Counting the bound states of a stretched-exponential well

In the continuum in three dimensions, H = −∇² + V(r) (ħ = 1, mass ½), with V(r) = −5e^(−√r). For E = 0, −0.09 and −0.3, limit the number N(ℓ) of levels below E with angular momentum ℓ, and the total Σ(2ℓ + 1)N(ℓ).

Limits and their constants are rounded outwards to the digits shown (lower ones down, upper ones up), before being turned into whole counts. The tables' limits and the percentages come from the printed numbers.

In t = ln r, N(ℓ) counts the levels of −d²/dt² − q below −λ², where λ = ℓ + ½ and q = r²(E − V). At E = 0, q = 5r²e^(−√r), which peaks at r ≈ 16. As q ≤ 23.45 ≤ 5.5², only ℓ ≤ 4 can count (Hardy). Each nodal interval needs its own share of ∫q₊^p dt, where q₊ = max(q, 0) (Bargmann for p = 1, otherwise Glaser–Martin–Grosse–Thirring):
∫q₊ dt = 60, times 1/2, gives N ≤ 30.00/λ
∫q₊² dt = 7875/8 ≈ 984.38, times 3/16, gives N ≤ 184.6/λ³
∫q₊⁴ dt ≈ 380580, times 945/8192, gives N ≤ 43910/λ⁷
∫√q₊ dt = 8√5 ≈ 17.889, times 2/π, gives N ≤ 11.39, as V is monotonic (Calogero–Cohn)
Solvable wells in t, with y ∝ r^b, give both limits. Pöschl and Teller's c + Ay/(1 + y)² has ⌈(√(A + b²/4) − 2√(λ² − c))/b − ½⌉ levels. A negative count means none. Interval arithmetic proves:
(a) Aimed at ℓ = 3, y = r/15 allows q ≥ −19.22 + 168y/(1 + y)², so N ≥ ⌈12.471 − 2√(λ² + 19.22)⌉.
(b) Aimed at ℓ = 0, y = (r/12)^(3/2) allows q ≥ −1.45 + 88y/(1 + y)², so N ≥ ⌈5.773 − 4√(λ² + 1.45)/3⌉.
(c) Aimed at ℓ = 3, y = (r/15)^(3/2) allows q ≤ 1.14 + 92y/(1 + y)², so N ≤ ⌈5.914 − 4√(λ² − 1.14)/3⌉ for λ² > 1.14.
(d) Aimed at ℓ = 0, y = (r/14)^(3/2) allows q ≤ 104y/(1 + y)², so N ≤ ⌈6.318 − 4λ/3⌉.
The table has the three integral limits that depend on λ, which are to be rounded down, and the lettered ones, which are to be rounded up. Then come the range that all the limits prove, Calogero and Cohn's included, and the true N from a validated node count.
ℓ | p=1 | p=2 | p=4 | (a) | (b) | (c) | (d) | proved | N
0 | 60.0 | 1480 | 5630000 | 3.64 | 4.03 | none | 5.66 | 5–6 | 5
1 | 20.0 | 54.7 | 2570 | 3.20 | 3.20 | 4.51 | 4.32 | 4–5 | 4
2 | 12.0 | 11.9 | 71.95 | 2.37 | 2.07 | 2.90 | 2.99 | 3 | 3
3 | 8.58 | 4.31 | 6.83 | 1.25 | 0.83 | 1.47 | 1.66 | 2 | 2
4 | 6.67 | 2.03 | 1.18 | −0.10 | −0.44 | 0.09 | 0.32 | 0–1 | 0
The total, 46, is bracketed by 5 + 12 + 15 + 14 = 46 and 6 + 15 + 15 + 14 + 9 = 59. For ℓ ≤ 4, Bargmann alone allows 290, and all the integrals 136. Numerically, as λ rises from ½, N drops at λ ≈ 1.3340, 2.2024, 3.0055, 3.7661 and 4.4958. These have Σλ ≈ 14.8038 and Σλ³ ≈ 184.492, which are 49% and 99.9% of their Lieb–Thirring limits, 30.00 and 184.6.

At E = −0.09, q = 5r²e^(−√r) − 0.09r², which peaks at r ≈ 7.9 and vanishes at 16.1. As q ≤ 13.16 ≤ 4.5², only ℓ ≤ 3 can count. The integrals are about 22.474, 207.32, 25335 and 8.9981, so N ≤ 11.24/λ, 38.88/λ³, 2923/λ⁷ and 5.73.
Morse's c + A(2y − y²) has ⌈(√A − √(λ² − c))/|b| − ½⌉ levels.
(a) Aimed at ℓ = 2, y = r/7.9 allows q ≥ −2.85 + 16(2y − y²), so N ≥ ⌈3.500 − √(λ² + 2.85)⌉.
(b) Aimed at ℓ = 0, y = (r/8.4)^(5/4) allows q ≥ −0.17 + 13(2y − y²), so N ≥ ⌈2.384 − 4√(λ² + 0.17)/5⌉.
(c) Aimed at ℓ = 2, y = (r/6.9)³ allows q ≤ 4.1 + 44y/(1 + y)², so N ≤ ⌈1.767 − 2√(λ² − 4.1)/3⌉ for λ² > 4.1.
(d) Aimed at ℓ = 0, y = (r/5.7)² allows q ≤ 0.09 + 68y/(1 + y)², so N ≤ ⌈3.654 − √(λ² − 0.09)⌉.
ℓ | p=1 | p=2 | p=4 | (a) | (b) | (c) | (d) | proved | N
0 | 22.5 | 312 | 375000 | 1.73 | 1.86 | none | 3.26 | 2–4 | 3
1 | 7.50 | 11.6 | 172 | 1.24 | 1.13 | none | 2.19 | 2–3 | 2
2 | 4.50 | 2.49 | 4.79 | 0.48 | 0.35 | 0.79 | 1.18 | 1 | 1
3 | 3.22 | 0.91 | 0.46 | −0.39 | −0.44 | −0.13 | 0.17 | 0 | 0
The total, 14, is bracketed by 2 + 6 + 5 = 13 and 4 + 9 + 5 = 18.

At E = −0.3, q = 5r²e^(−√r) − 0.3r², which peaks at r ≈ 4.3 and vanishes at 7.92. As q ≤ 6.08 ≤ 2.5², only ℓ ≤ 1 can count. The integrals are about 9.2651, 38.984, 1008.3 and 5.5568, so N ≤ 4.633/λ, 7.310/λ³, 116.4/λ⁷ and 3.54.
(a) Aimed at ℓ = 1, y = r/4.3 allows q ≥ −2.65 + 8.7(2y − y²), so N ≥ ⌈2.449 − √(λ² + 2.65)⌉.
(b) Aimed at ℓ = 0, y = (r/4.3)^(5/4) allows q ≥ −0.34 + 6.3(2y − y²), so N ≥ ⌈1.507 − 4√(λ² + 0.34)/5⌉.
(c) Aimed at ℓ = 0, y = r/4.7 allows q ≤ 6.2(2y − y²), so N ≤ ⌈1.990 − λ⌉.
ℓ | p=1 | p=2 | p=4 | (a) | (b) | (c) | proved | N
0 | 9.27 | 58.5 | 14900 | 0.74 | 0.89 | 1.49 | 1–2 | 1
1 | 3.09 | 2.17 | 6.82 | 0.23 | 0.21 | 0.49 | 1 | 1
The total, 4, is bracketed by 1 + 3 = 4 and 2 + 3 = 5.